Slowest relaxation of a stirred mixture of 3 species

N particles react by
2A ⇌ 2C, k = 2 forward, 18 back
A + B ⇌ A + C, k = 2 forward, 2 back
A + B ⇌ B + C, k = 2 forward, 6 back
A + B ⇌ 2C, k = 1 forward, 3 back
2B ⇌ 2C, k = 3 forward, 3 back
at rates k·nn′/N, or k·n(n − 1)/N for like reactants. Bound the master equation's least nonzero decay rate Δ, over all compositions, as N → ∞.

All bounds are rounded outwards (lower ones down, upper ones up). The percentage width comes from the printed bounds.

Write dp/dt = −Hp/N. Detailed balance holds at A:B:C = 3:1:1, so H is similar to a sum of positive terms hᵢⱼ, one for each pair of particles. Two particles: H = [[4,0,0,0,0,−36], [0,5,−2,0,−6,−6], [0,−2,2,0,0,0], [0,0,0,6,0,−6], [0,−2,0,0,6,0], [−4,−1,0,−6,0,48]] on AA,AB,AC,BB,BC,CC. So a pair term has norm at most 51.918.

Upper bounds. The fractions obey a′ = −4a² − 3ab + 6bc + 39c², b′ = −3ab + 2ac − 6b² + 9c², c′ = 4a² + 6ab − 2ac + 6b² − 6bc − 48c². Near an equilibrium, linear observables are eigenfunctions up to an error of order 1/√N, so each nonzero eigenvalue x of the linearized dynamics is at least Δ. Its matrix is minus the Jacobian. For example, by composition A:B:C,
3:1:1 has [[27,3,−84], [1,21,−24], [−28,−24,108]]/5, x(5x² − 156x + 564) = 0, so Δ ≤ (78 − 8√51)/5 ≤ 4.17372.

Lower bounds. H² sums products of pair terms that coincide (≥ 0), share one particle (T) or are disjoint (R ≥ 0). If T + tR ≥ κH for n particles and some fixed t, averaging over the n-subsets of N particles gives T + tR(n − 3)/(N − 3) ≥ κH(N − 2)/(n − 2). For large N the left side is at most H², so Δ ≥ κ/(n − 2). For n = 3, κ is the least generalized eigenvalue away from the zero mode. On the class of connected states on which H acts:
AAA,AAB,AAC,ABB,ABC,ACC,BBB,BBC,BCC,CCC: H = [[12,0,0,0,0,−36,0,0,0,0], [0,14,−4,0,−6,−6,0,0,−36,0], [0,−4,8,0,0,0,0,0,0,−108], [0,0,0,16,−2,−6,0,−12,−6,0], [0,−4,0,−4,13,−4,0,0,−12,−18], [−12,−2,0,−6,−2,52,0,0,0,0], [0,0,0,0,0,0,18,0,−6,0], [0,0,0,−4,0,0,0,18,0,−18], [0,−4,0,−2,−2,0,−18,0,60,0], [0,0,−4,0,−1,0,0,−6,0,144]], T = [[96,0,0,0,72,−432,0,0,0,0], [0,138,−60,24,−12,−54,0,0,−720,540], [0,−60,336,0,84,12,0,432,144,−10800], [0,8,0,194,−20,−76,0,−276,−114,252], [48,−8,56,−40,148,−196,216,96,−588,−1872], [−144,−18,4,−76,−98,686,0,72,108,0], [0,0,0,0,12,0,216,0,−144,0], [0,0,48,−92,16,24,0,312,12,−1944], [0,−80,16,−38,−98,36,−432,12,1302,0], [0,20,−400,28,−104,0,0,−648,0,13824]], κ = 0.017798
So Δ ≥ 0.0177.

Lower bounds on Δ as n grows. Knabe's version uses only the n-particle gap ε and the pair term's norm, and the other columns are κ/(n − 2):
n | largest matrix | gap ε of H ≥ | Knabe (ε − 51.918)/(n − 2) | t = 0 | t = 1 | t = 100 | seconds
3 | 10 | 3.341 | none | 0.0177 | 0.0177 | 0.0177 | 0.02
4 | 15 | 6.964 | none | 0.913 | 1.83 | 4.135 | 0.02
5 | 21 | 11.78 | none | 1.38 | 2.86 | 4.160 | 0.02
7 | 36 | 24.44 | none | 1.81 | 3.82 | 4.1683 | 0.03
10 | 66 | 37.09 | none | 2.05 | 3.98 | 4.1707 | 0.04
15 | 136 | 57.99 | 0.467 | 2.20 | 4.06 | 4.1720 | 0.09
25 | 351 | 99.74 | 2.07 | 2.30 | 4.114 | 4.17274 | 0.6

So 4.17274 ≤ Δ ≤ 4.17372, a width of 0.023% of the upper bound. A worst state (uncertified) at n = 25, t = 100 has mean composition 59:22:19%, against 60:20:20% for the best equilibrium above.